Temple and Lehmann bounds for a double Gaussian well in the s wave

In the continuum in three dimensions, H = −∇² + V(r) (ħ = 1, mass ½), with V(r) = −15e^(−r²) + 20e^(−4r²). Bound the lowest level E with ℓ = 0, using N-term polynomials in r times r e^(−1.25r) or in r² times r e^(−0.6r²) as reduced radial functions. Errors are relative to the binding energy.

Bounds are rounded outwards (lower ones down, upper ones up). Errors and the gap come from the printed numbers.

Temple's bound, E ≥ ⟨H⟩ − σ²/(ρ − ⟨H⟩) with σ² = ⟨H²⟩ − ⟨H⟩², follows from (H − E)(H − ρ) ≥ 0. It needs a ρ above ⟨H⟩ and no higher than the rest of this sector's spectrum. Bargmann's limit on the number of levels, ∫ r max(−V, 0) dr ≈ 5.111, doesn't exclude a second one, but a validated node count does, so ρ = 0. For reference, node counting gives −2.15079 < E < −2.15078. The tables give the N-term Ritz upper bound, that state's variance and Temple bound, and Lehmann's lower bound. Brackets give errors from the middle of the node count's interval.

For u = r e^(−1.25r), Hu/u = 2.5/r − 1.5625 − 15e^(−r²) + 20e^(−4r²). ⟨1/r⟩ = 5/4 = 1.25, ⟨e^(−r²)⟩ ≈ 0.3697075 and ⟨e^(−4r²)⟩ ≈ 0.1240145, so ⟨H⟩ ≈ −1.50282. The square is 6.25/r² − 7.8125/r + 2.44140625 − 75e^(−r²)/r + 46.875e^(−r²) + 225e^(−2r²) + 100e^(−4r²)/r − 62.5e^(−4r²) − 600e^(−5r²) + 400e^(−8r²), so ⟨H²⟩ ≈ 19.531 − 9.766 + 2.441 − 54.218 + 17.330 + 51.027 + 37.419 − 7.751 − 59.916 + 24.519 ≈ 20.62 and σ² ≈ 18.36. Temple subtracts 18.36/1.503 ≈ 12.22.
With u normalized and ru added, the matrices of 1, H and H² are S ≈ [[1, 1.2], [1.2, 1.92]], H ≈ [[−1.50282, −2.19069], [−2.19069, −1.84132]] and G ≈ [[20.6171, 0.547612], [0.547612, 9.24664]]. From the unrounded entries, Ritz's equation is λ² − 1.10609λ − 4.23325 ≈ 0. Lehmann's bound, the best Temple bound in the span, is the root below ρ of det(G − ρH − λ(H − ρS)), here λ² − 24.3408λ − 93.6728 ≈ 0.
N | Ritz | its σ² | its Temple bound | Lehmann
1 | −1.50 (30%) | 18.4 | −13.8 (542%) | −13.8 (542%)
2 | −1.577 (27%) | 9.98 | −7.91 (268%) | −3.38 (57%)
3 | −1.89 (12%) | 3.11 | −3.54 (65%) | −3.28 (53%)
4 | −2.056 (4.4%) | 5.30 | −4.64 (116%) | −3.28 (53%)
6 | −2.081 (3.2%) | 7.68 | −5.78 (169%) | −2.67 (24%)
8 | −2.122 (1.3%) | 1.11 | −2.65 (23%) | −2.35 (9.3%)
At N = 8 (2.0 s), the Ritz state's innermost 1% of probability carries 45% of σ², and its outermost 1% carries 4%.

For u = r e^(−0.6r²), Hu/u = 3.6 − 1.44r² − 15e^(−r²) + 20e^(−4r²). ⟨r²⟩ = 5/4 = 1.25, ⟨e^(−r²)⟩ = 6√66/121 ≈ 0.4028449 and ⟨e^(−4r²)⟩ = 3√39/169 ≈ 0.1108580, so ⟨H⟩ ≈ −2.02551. The square is 12.96 − 10.368r² + 2.0736r⁴ − 108e^(−r²) + 43.2r²e^(−r²) + 225e^(−2r²) + 144e^(−4r²) − 57.6r²e^(−4r²) − 600e^(−5r²) + 400e^(−8r²), so ⟨H²⟩ ≈ 12.9600 − 12.9600 + 5.4000 − 43.5072 + 11.8656 + 51.6689 + 15.9635 − 1.8419 − 51.0900 + 18.8430 ≈ 7.302 and σ² ≈ 3.199. Temple subtracts 3.199/2.026 ≈ 1.579.
Adding r²u gives S ≈ [[1, 1.25], [1.25, 2.60417]], H ≈ [[−2.02551, −2.73044], [−2.73044, −0.93684]] and G ≈ [[7.30193, 6.46747], [6.46747, 17.9666]]. From the unrounded entries, Ritz's equation is λ² − 0.589903λ − 5.33541 ≈ 0. Lehmann's is λ² − 1.42401λ − 16.0790 ≈ 0.
N | Ritz | its σ² | its Temple bound | Lehmann
1 | −2.02 (6.1%) | 3.20 | −3.61 (68%) | −3.61 (68%)
2 | −2.03 (5.6%) | 2.96 | −3.49 (62%) | −3.37 (57%)
3 | −2.03 (5.6%) | 2.95 | −3.49 (62%) | −3.35 (56%)
4 | −2.082 (3.2%) | 2.01 | −3.05 (42%) | −2.84 (32%)
6 | −2.125 (1.2%) | 0.887 | −2.55 (19%) | −2.46 (14%)
8 | −2.1437 (0.33%) | 0.300 | −2.29 (6.5%) | −2.26 (5.1%)
At N = 8 (0.1 s), the Ritz state's innermost 1% of probability carries 18% of σ², and its outermost 1% carries 11%.

With ρ = 0, the tables give at best −2.26 ≤ E ≤ −2.1437, a gap of 5.4%.